Free energy of the Ising model with couplings of both signs in a field on the square lattice with two types of bond

The infinite square lattice has sites A and B in each cell (x,y). With a bare letter meaning cell 0, the bonds of type 1 are the translates of A–B, A–B(−1,0) and A–B(0,−1); those of type 2 are the translates of A–B(−1,−1). Each site has a spin + or −, and δᵢⱼ is 1 for equal spins and 0 otherwise, while uᵢ is 1 for + and 0 for −. The Boltzmann weight has a factor (2/5)^δᵢⱼ for each bond of type 1, 5^δᵢⱼ for each bond of type 2 and 2^uᵢ for each site. Up to a shift of the energy's zero, that is H = −ΣJσᵢσⱼ − hΣσᵢ with βJ₁ = −0.458, βJ₂ = 0.805 and βh = 0.347. Z sums these weights on a box of N sites with free boundaries. Bound p = lim (ln Z)/N, which is −βf per site.

Bounds are rounded outwards (lower ones down, upper ones up). Gaps and percentages come from the printed numbers.

Label sublattices by x + y mod 3, and give the states +, − independent probabilities (13/14, 1/14) on A₀ and B₀; (1/19, 18/19) on A₁ and B₂; (5/6, 1/6) on A₂ and B₁. By Gibbs–Bogoliubov, p is at least any state's entropy plus its mean log weight, here 0.30469 + 0.53024 ln(2/5) + 0.41195 ln 5 + 0.60485 ln 2, so p ≥ 0.9010.

Order the sites by y, then x, then letter, and write the weight as a product of one factor W per site, which depends on that site and on a few earlier ones, its shield. Summing over the last site turns its W into a number R(shield), and so on backwards, so each site multiplies Z by between min R and max R. Moving a positive factor from some sites in one W to their translates in another leaves p unchanged, and can make R more even. Each site is numbered 0, and its shield 1, 2, … is the first k of its list, but always includes those before the semicolon, with which it interacts.
A: B(−1,0), B(0,−1), B(−1,−1); B(1,−1), B(2,−1), B(−2,0), B(3,−1), B(−3,0), B(4,−1), B(−4,0)
B: A; B(−1,0), B(0,−1), B(1,−1), B(2,−1), B(−2,0), B(3,−1), B(−3,0), B(4,−1), B(−4,0)

With nothing moved, only the sites that interact with site 0 matter.
A: W = (2/5)^(δ₀₁ + δ₀₂) · 5^δ₀₃ · 2^u₀, so R(+++) = 8/5 + 1 = 13/5, R(++−) = 8/25 + 5 = 133/25, R(+−+) = R(−++) = 4 + 2/5 = 22/5, R(+−−) = R(−+−) = R(−−−) = 4/5 + 2 = 14/5, R(−−+) = 10 + 4/25 = 254/25.
B: W = (2/5)^δ₀₁ · 2^u₀, so R(+) = 4/5 + 1 = 9/5, R(−) = 2 + 2/5 = 12/5.
Hence 13/5 × 9/5 ≤ e^(2p) ≤ 254/25 × 12/5, and 0.771 ≤ p ≤ 1.597.

At k = 1, move factors from 2 of A to 0 of B; 3 of A to 0 of B and 1 of B to 0 of A.
A: W = (2/5)^(δ₀₁ + δ₀₂) · 5^δ₀₃ · 2^u₀ · (5/4)^u₂ · (5/6)^u₃ · (3/4)^u₀, so R(+++) = 5/4 + 25/24 = 55/24, R(++−) = 3/10 + 25/4 = 131/20, R(+−+) = 17/6, R(+−−) = 13/5, R(−++) = 85/24, R(−+−) = 13/4, R(−−+) = 383/60, R(−−−) = 23/10.
B: W = (2/5)^δ₀₁ · 2^u₀ · (4/5)^u₀ · (6/5)^u₀ · (4/3)^u₁, so R(+) = 128/125 + 4/3 = 884/375, R(−) = 48/25 + 2/5 = 58/25.
Hence 55/24 × 58/25 ≤ e^(2p) ≤ 131/20 × 884/375, and 0.835 ≤ p ≤ 1.369.

At k = 2, move factors from 2,3 of A to 0,2 of B; 1,2 of B to 0,1 of A; 3 of A to 0 of B; 1 of B to 0 of A and 2 of B to 0 of B.
A: W = (2/5)^(δ₀₁ + δ₀₂) · 5^δ₀₃ · 2^(u₀ + δ₂₃) · (4/3)^(−u₀ − u₃ + δ₀₁), so R(+++) = 39/10, R(++−) = 133/25, R(+−+) = 33/10, R(+−−) = 28/5, R(−++) = 53/10, R(−+−) = 3/5 + 8/3 = 49/15, R(−−+) = 45/8 + 4/25 = 1157/200, R(−−−) = 77/15.
B: W = (2/5)^δ₀₁ · 2^(u₀ − δ₀₂) · (3/4)^(−u₀ − u₁ + δ₁₂) · (4/5)^(u₀ − u₂), so R(++) = 8/15 + 5/4 = 107/60, R(+−) = 256/225 + 2/3 = 406/225, R(−+) = 4/3 + 1/2 = 11/6, R(−−) = 8/5 + 3/20 = 7/4.
Hence 49/15 × 7/4 ≤ e^(2p) ≤ 1157/200 × 11/6, and 0.871 ≤ p ≤ 1.181.

Next, arbitrary moved factors are optimized for each side separately, the lower one by a local search. The upper bound is then the Markov entropy decomposition, which replaces the entropy per site by that of a site given its shield. Gaps are relative to Δ = p − 0.7549, the gain over uniformly random states, which is 0.285 at the midpoint of the best bounds.
k | shield states | p ≥ | p ≤ | gap/Δ | time
1 | 10 | 0.840 | 1.339 | 175% | 0.06 s
2 | 12 | 0.922 | 1.126 | 72% | 0.06 s
3 | 16 | 0.997 | 1.093 | 34% | 0.06 s
4 | 32 | 1.027 | 1.052 | 8.8% | 0.07 s
6 | 128 | 1.0387 | 1.0417 | 1.1% | 0.1 s
8 | 512 | 1.03971 | 1.04050 | 0.28% | 0.2 s
10 | 2,048 | 1.03999 | 1.04017 | 0.063% | 4 s

Adding B(1,−1) for A and B(1,−1) for B at k = 4 divides the gap by 3.8, while adding B(0,−1) for B at k = 3 removes 53% of it. The table's lower bounds first beat the product state's at k = 2. The Bethe approximation, 1.0752, lies 12% of Δ above the best upper bound. At k = 8, the upper bound is 1.597 with nothing moved, 1.3389 with one-site factors, 1.0502 with pairs, 1.04244 with triples, 1.04052 with four-site factors and 1.04050 with all.

The local distribution that attains the k = 10 upper bound has, uncertified, ⟨δᵢⱼ⟩ = 0.371 on type 1, ⟨δᵢⱼ⟩ = 0.811 on type 2 and ⟨uᵢ⟩ = 0.572, against 0.353, 0.824 and 0.605 in the product state. With the weight 2^(uᵢ) changed to w^(uᵢ), the bounds on p are these.
w | product state ≥ | k = 8 ≥ | k = 8 ≤
5/4 | 0.623 | 0.78217 | 0.78298
3/2 | 0.729 | 0.87934 | 0.88014
5/3 | 0.791 | 0.93707 | 0.93787
2 | 0.901 | 1.03971 | 1.04050
5/2 | 1.038 | 1.17003 | 1.17079
3 | 1.152 | 1.28035 | 1.28107
5 | 1.483 | 1.60775 | 1.60825